A one-dimensional cluster A₂B₂C with contact forces

The real line holds two bosons A of mass 9, two bosons B of mass 1 and one particle C of mass 3. H = Σpᵢ²/2mᵢ + Σgᵢⱼδ(xᵢ − xⱼ) over ten pairs (ħ = 1), where g(AA) = −3, g(AB) = −2, g(AC) = −2, g(BB) = −4 and g(BC) = −1. Is A₂B₂C stable, and where is the bottom E of its spectrum?

Decimal bounds, including those on the margin of stability, are rounded outwards (lower ones down, upper ones up). Percentages come from the printed bounds.

A pair of reduced mass μ has the cusp exp(−κ|x|), with κ = −μg: κ(AA) = 3 × 9/2 = 27/2, κ(AB) = 2 × 9/10 = 9/5, κ(AC) = 2 × 9/4 = 9/2, κ(BB) = 4 × 1/2 = 2 and κ(BC) = 1 × 3/4 = 3/4. So A₂ is bound at −½ × 27/2 × 3 = −81/4, AB is bound at −½ × 9/5 × 2 = −9/5, AC is bound at −½ × 9/2 × 2 = −9/2, B₂ is bound at −½ × 2 × 4 = −4 and BC is bound at −½ × 3/4 × 1 = −3/8.

Hall–Post: the internal kinetic energy is the sum of the pairs' relative ones with weights (mᵢ + mⱼ)/23, and each weight divides that pair's energy. That gives E ≥ −(81/4)/(18/23) − 4 × (9/5)/(10/23) − 2 × (9/2)/(12/23) − 4/(2/23) − 2 × (3/8)/(4/23) = −43999/400 = −109.9975.

Barta: E is at least the least Hψ/ψ of any positive ψ. The product ψ of the ten cusps cancels every δ, and decays in each gap at the rate a = Σκ of the pairs spanning it. With vᵢ = −∂ᵢ ln ψ/mᵢ, the 16 orderings up to reflection have
ordering | a | v | Hψ/ψ = −Σ½mv² | probability, rounded to sum to 1
AABBC | 108/5, 81/5, 307/20, 21/2 | −12/5, 3/5, 17/20, 97/20, 7/2 | −4643/80 | 0.0409
AABCB | 108/5, 81/5, 307/20, 127/20 | −12/5, 3/5, 17/20, 3, 127/20 | −985/16 | 0.0676
AACBB | 108/5, 81/5, 87/10, 127/20 | −12/5, 3/5, 5/2, 47/20, 127/20 | −4787/80 | 0.1192
ABABC | 108/5, 487/20, 307/20, 21/2 | −12/5, −11/4, 1, 97/20, 7/2 | −5147/80 | 0.0272
ABACB | 108/5, 487/20, 307/20, 127/20 | −12/5, −11/4, 1, 3, 127/20 | −5429/80 | 0.0450
ABBAC | 108/5, 487/20, 231/10, 21/2 | −12/5, −11/4, 5/4, 7/5, 7/2 | −23071/400 | 0.0181
ABBCA | 108/5, 487/20, 231/10, 108/5 | −12/5, −11/4, 5/4, 1/2, 12/5 | −22711/400 | 0.0088
ABCAB | 108/5, 487/20, 487/20, 127/20 | −12/5, −11/4, 0, 2, 127/20 | −5429/80 | 0.0283
ABCBA | 108/5, 487/20, 487/20, 108/5 | −12/5, −11/4, 0, 11/4, 12/5 | −23761/400 | 0.0042
ACABB | 108/5, 231/10, 87/10, 127/20 | −12/5, −1/2, 8/5, 47/20, 127/20 | −4859/80 | 0.0836
ACBAB | 108/5, 231/10, 487/20, 127/20 | −12/5, −1/2, −5/4, 2, 127/20 | −5219/80 | 0.0299
BAABC | 127/20, 487/20, 307/20, 21/2 | −127/20, −2, 1, 97/20, 7/2 | −29119/400 | 0.0925
BAACB | 127/20, 487/20, 307/20, 127/20 | −127/20, −2, 1, 3, 127/20 | −30529/400 | 0.1530
BABAC | 127/20, 487/20, 231/10, 21/2 | −127/20, −2, 5/4, 7/5, 7/2 | −5291/80 | 0.0615
BACAB | 127/20, 487/20, 487/20, 127/20 | −127/20, −2, 0, 2, 127/20 | −30529/400 | 0.0482
BBAAC | 127/20, 87/10, 231/10, 21/2 | −127/20, −47/20, −8/5, 7/5, 7/2 | −4931/80 | 0.1720
The least value, in BAACB and BACAB, proves E ≥ −30529/400 = −76.3225. The probabilities go as 1/Πa, halved for ABCBA and BACAB with no separate mirror image, and averaging with their unrounded values gives E ≤ −65.9725.

The v need not be a gradient. Squaring ∂ᵢ + mᵢvᵢ proves E ≥ −max Σ½mv² whenever the separation speeds of two neighbours, before and after their exchange, add up to at least −2g: 6 for AA, 4 for AB, 4 for AC, 8 for BB and 2 for BC. The optimum rounds to this, with v reversed and negated in mirror images.
ordering | v | Σ½mv²
AABBC | −2.5, 0.5, 1.23, 5.23, 3.88 | 66.2645
AABCB | −2.48, 0.52, 1.65, 3.16, 6.51 | 66.4233
AACBB | −2.46, 0.54, 2.47, 2.96, 6.96 | 66.29735
ABABC | −2.5, −2.26, 1.01, 4.74, 3.65 | 66.4868
ABACB | −2.48, −1.88, 0.99, 3.03, 6.12 | 66.353
ABBAC | −2.62, −2.71, 1.29, 1.56, 3.66 | 66.4385
ABBCA | −2.64, −2.76, 1.24, 0.68, 2.58 | 66.5882
ABCAB | −2.49, −2, 0.07, 2.03, 6.02 | 66.57205
ABCBA | −2.57, −2.56, 0, 2.56, 2.57 | 65.9977
ACABB | −2.47, −0.52, 1.55, 2.88, 6.88 | 66.4853
ACBAB | −2.49, −0.55, −0.62, 2.05, 6.17 | 66.4921
BAABC | −5.76, −2, 1, 4.16, 3.53 | 66.43295
BAACB | −5.41, −2.01, 0.99, 2.99, 5.62 | 66.4273
BABAC | −6.13, −2.04, 0.64, 1.48, 3.54 | 66.37465
BACAB | −5.51, −2, 0, 2, 5.51 | 66.3601
BBAAC | −6.86, −2.86, −1.54, 1.46, 3.51 | 66.36415
In BAACB, for instance, BA has 3.4 + 0.6 = 4 with ABACB, AA has 2 × 3 = 6, AC has 2 + 2 = 4 with BACAB and CB has 2.63 − 0.63 = 2 with BAABC. Hence E ≥ −66.5882.

For an upper bound, let the rate in a gap depend freely on the two groups that it separates: a = 22.1 for A–AB₂C, 6.1 for B–A₂BC, 10.7 for C–A₂B₂, 16.8 for A₂–B₂C, 24.2 for AB–ABC, 23.5 for AC–AB₂, 9.1 for B₂–A₂C and 15.2 for BC–A₂B.
ordering | probability | v | Σ½mv² | contacts Σga
AABBC | 0.0381 | −221/90, 53/90, 1.6, 4.5, 107/30 | 59.18 | −66.3 − 33.6 − 60.8 − 10.7 = −171.4
AABCB | 0.0667 | −221/90, 53/90, 1.6, 91/30, 6.1 | 62.38 | −66.3 − 33.6 − 15.2 − 6.1 = −121.2
AACBB | 0.1115 | −221/90, 53/90, 77/30, 3, 6.1 | 61.68 | −66.3 − 33.6 − 9.1 − 24.4 = −133.4
ABABC | 0.0264 | −221/90, −2.1, 1, 4.5, 107/30 | 63.05 | −44.2 − 48.4 − 30.4 − 10.7 = −133.7
ABACB | 0.0463 | −221/90, −2.1, 1, 91/30, 6.1 | 66.25 | −44.2 − 48.4 − 30.4 − 6.1 = −129.1
ABBAC | 0.0171 | −221/90, −2.1, 0.7, 64/45, 107/30 | 57.77 | −44.2 − 96.8 − 47 − 21.4 = −209.4
ABBCA | 0.0083 | −221/90, −2.1, 0.7, 7/15, 221/90 | 57.04 | −44.2 − 96.8 − 23.5 − 44.2 = −208.7
ABCAB | 0.0291 | −221/90, −2.1, 0, 181/90, 6.1 | 66.14 | −44.2 − 24.2 − 48.4 − 12.2 = −129
ABCBA | 0.0040 | −221/90, −2.1, 0, 2.1, 221/90 | 58.68 | −44.2 − 24.2 − 24.2 − 44.2 = −136.8
ACABB | 0.0797 | −221/90, −7/15, 1.6, 3, 6.1 | 62.09 | −44.2 − 47 − 18.2 − 24.4 = −133.8
ACBAB | 0.0300 | −221/90, −7/15, −0.7, 181/90, 6.1 | 64.51 | −44.2 − 23.5 − 48.4 − 12.2 = −128.3
BAABC | 0.0957 | −6.1, −181/90, 1, 4.5, 107/30 | 70.51 | −12.2 − 72.6 − 30.4 − 10.7 = −125.9
BAACB | 0.1679 | −6.1, −181/90, 1, 91/30, 6.1 | 73.71 | −12.2 − 72.6 − 30.4 − 6.1 = −121.3
BABAC | 0.0619 | −6.1, −181/90, 0.7, 64/45, 107/30 | 65.23 | −12.2 − 48.4 − 47 − 21.4 = −129
BACAB | 0.0527 | −6.1, −181/90, 0, 181/90, 6.1 | 73.61 | −12.2 − 48.4 − 48.4 − 12.2 = −121.2
BBAAC | 0.1646 | −6.1, −3, −1.6, 64/45, 107/30 | 62.81 | −24.4 − 18.2 − 70.5 − 21.4 = −134.5
The unrounded entries give E ≤ −66.1335, and sums of 3, 8 and 24 such functions, with identical particles told apart and then symmetrized, give −66.1983, −66.2477 and −66.2590 (1.6 s).

Against E ≤ −66.2590, relative gaps are 66% for Hall–Post, 15% for Barta and 0.21% for the unrounded v, whose bound is −66.3998 (70 ms). Uncertified, the optimum's multipliers (and the trial state) give probability 0.190 (0.178) to BAACB, 0.157 (0.160) to BBAAC and 0.102 (0.106) to AACBB, the trial state's three likeliest orderings, while ⟨δ⟩ is 15.00 (15.01) for AA, 4.44 (4.43) for AB, 7.72 (7.73) for AC, 3.52 (3.46) for BB and 3.67 (3.65) for BC.

The same bound on the fragments gives thresholds of at least −45.6044 for B + A₂BC, at least −43.7127 for C + A₂B₂, −40 for B₂ + A₂C, at least −27.3527 for BC + A₂B, at least −25.8508 for A₂ + B₂C, at least −19.2255 for A + AB₂C, at least −14.8420 for AC + AB₂ and at least −9.7237 for AB + ABC. So A₂B₂C is stable, by at least 20.6546, or about 31% of |E|.